5 + 6 unequal charges on the sphere S² with the Riesz repulsion 1/r²

11 classical particles lie on the unit sphere in ℝ³: 5 of kind A with charge q = 1 and 6 of kind B with charge q = 6. A pair at chord distance r has the energy qq′ times 1/r². Enclose the lowest total energy E₀.

Bounds are rounded outwards (lower ones down, upper ones up). Unless stated otherwise, gaps come from the printed bounds.

With t = x·y = 1 − r²/2, two unit charges have f(t) = 1/(2 − 2t). The zonal polynomials of S² are P₁ = t, P₂ = (3t² − 1)/2, P₃ = (5t³ − 3t)/2, P₄ = (35t⁴ − 30t² + 3)/8, … By the addition theorem, Σ_ij z_i z_j P_k(t_ij) ≥ 0 for any weights z.

First take z = q. Then any h = Σ c_k P_k ≤ f with c₁, c₂, … ≥ 0 gives E₀ ≥ [1681c₀ − 221h(1)]/2, as Σq = 41 and Σq² = 221. That is the Delsarte–Yudin problem for M = 1681/221 ≈ 7.606 equal particles. If their low multipoles vanished, a particle's partners would have Σ t^j = M⟨t^j⟩ − 1, with the uniform average ⟨t^j⟩, that is −1, 1.5354, −1, 0.5213, … The best h of degree m touches f at the nodes t of their Gauss or Radau rule, with weights w, and proves 110.5 Σ w f. The table uses the unrounded t and w.
m | t (w) | f(t) | lower bound
1 | −0.151 (6.61) | 0.4343 | 317.0
2 | −1 (1.49), 0.096 (5.12) | 0.2500, 0.5528 | 353.7
3 | −0.752 (2.43), 0.197 (4.18) | 0.2854, 0.6230 | 364.2

A single h touches f at the same t for all pairs, whatever their charges. Instead give pairs of the kinds a and b their own h_ab = c_ab + Σ G_k[a, b] P_k ≤ f. If the matrices G_k are positive semidefinite, each multipole term T_k = ½ Σ_ij q_i q_j G_k[a_i, a_j] P_k(t_ij) is nonnegative, and E is a constant plus Σ_pairs qq′(f − h_ab) + Σ T_k. A certificate of degree 4, checked in interval arithmetic, is
h_AA = 0.82243 + 1.3224 P₁ + 1.2353 P₂ + 0.9771 P₃ + 0.4917 P₄
h_AB = 0.76107 + 0.9263 P₁ + 0.6308 P₂ + 0.2966 P₃ + 0.061 P₄
h_BB = 0.65758 + 0.6489 P₁ + 0.3222 P₂ + 0.0901 P₃ + 0.0076 P₄
The G_k pass an exact positivity test, with determinants 7.4×10⁻⁵, 0.00011, 6.5×10⁻⁵, 1.6×10⁻⁵. The constant is qq′c_ab for each pair, less ½q² Σ_k G_k[a, a] for each particle:
E₀ ≥ 10 × 0.82243 + 180 × 0.76107 + 540 × 0.65758 − 2.5 × 4.0265 − 108 × 1.0688 = 374.81345.

Semidefinite programs give the best certificates. The middle columns are the dual optimum's nearest shell with at least 0.05 partners, as t (partners), and are uncertified.
degree | A around A | A around B | B around B | lower bound | seconds
1 | 0.079 (4) | −0.047 (5) | −0.19 (5) | 318.2 | 0.05
2 | 0.431 (2.1) | 0.256 (3.98) | 0.027 (3.89) | 357.3 | 0.07
4 | 0.739 (1.18) | 0.461 (2.76) | 0.081 (3.5) | 374.83 | 0.1
5 | 0.747 (0.66) | 0.474 (2.83) | 0.076 (3.46) | 375.32 | 0.2
9 | 0.738 (0.22) | 0.488 (2.86) | 0.101 (3.06) | 376.35 | 0.3
16 | 0.733 (0.23) | 0.488 (2.86) | 0.102 (3.05) | 376.35 | 0.5

The best of 800 numerical descents (point group C2) has its nearest pairs in these ranges (up to four in a row).
pairs | t (partners) | energy of all such pairs
A around A | 0.77 (0.8), −0.08 (0.4), −0.24 (0.8), −0.45 (0.8) | 7.23
A around B | 0.55 to 0.46 (2.33), 0.28 (0.33), −0.13 to −0.15 (0.67), −0.6 to −0.61 (0.67) | 120.09
B around B | 0.18 to 0.07 (3), −0.4 (0.33), −0.5 (0.67), −0.84 (0.33) | 250.17
So 376.35 ≤ E₀ ≤ 377.49. Relative to the upper bound, the gap is 3.5% with a single h of degree 3, and with matrices 16% at degree 1, 5.3% at 2, 0.70% at 4, 0.57% at 5, 0.30% at 9 and 0.30% at 16.

From unrounded values, the last gap comes from f − h on AB pairs (25%), T₂ (15%), T₅ (12%), T₆ (12%) and other terms, each no larger (36% in all). In the degree-16 certificate, the top eigenvectors of G₁, G₂, …, times the charges, weight a B 3.96, 2.88, 1.75, 0.6, −0.48, −1.34, −1.93 times as much as an A, against the charge ratio 6.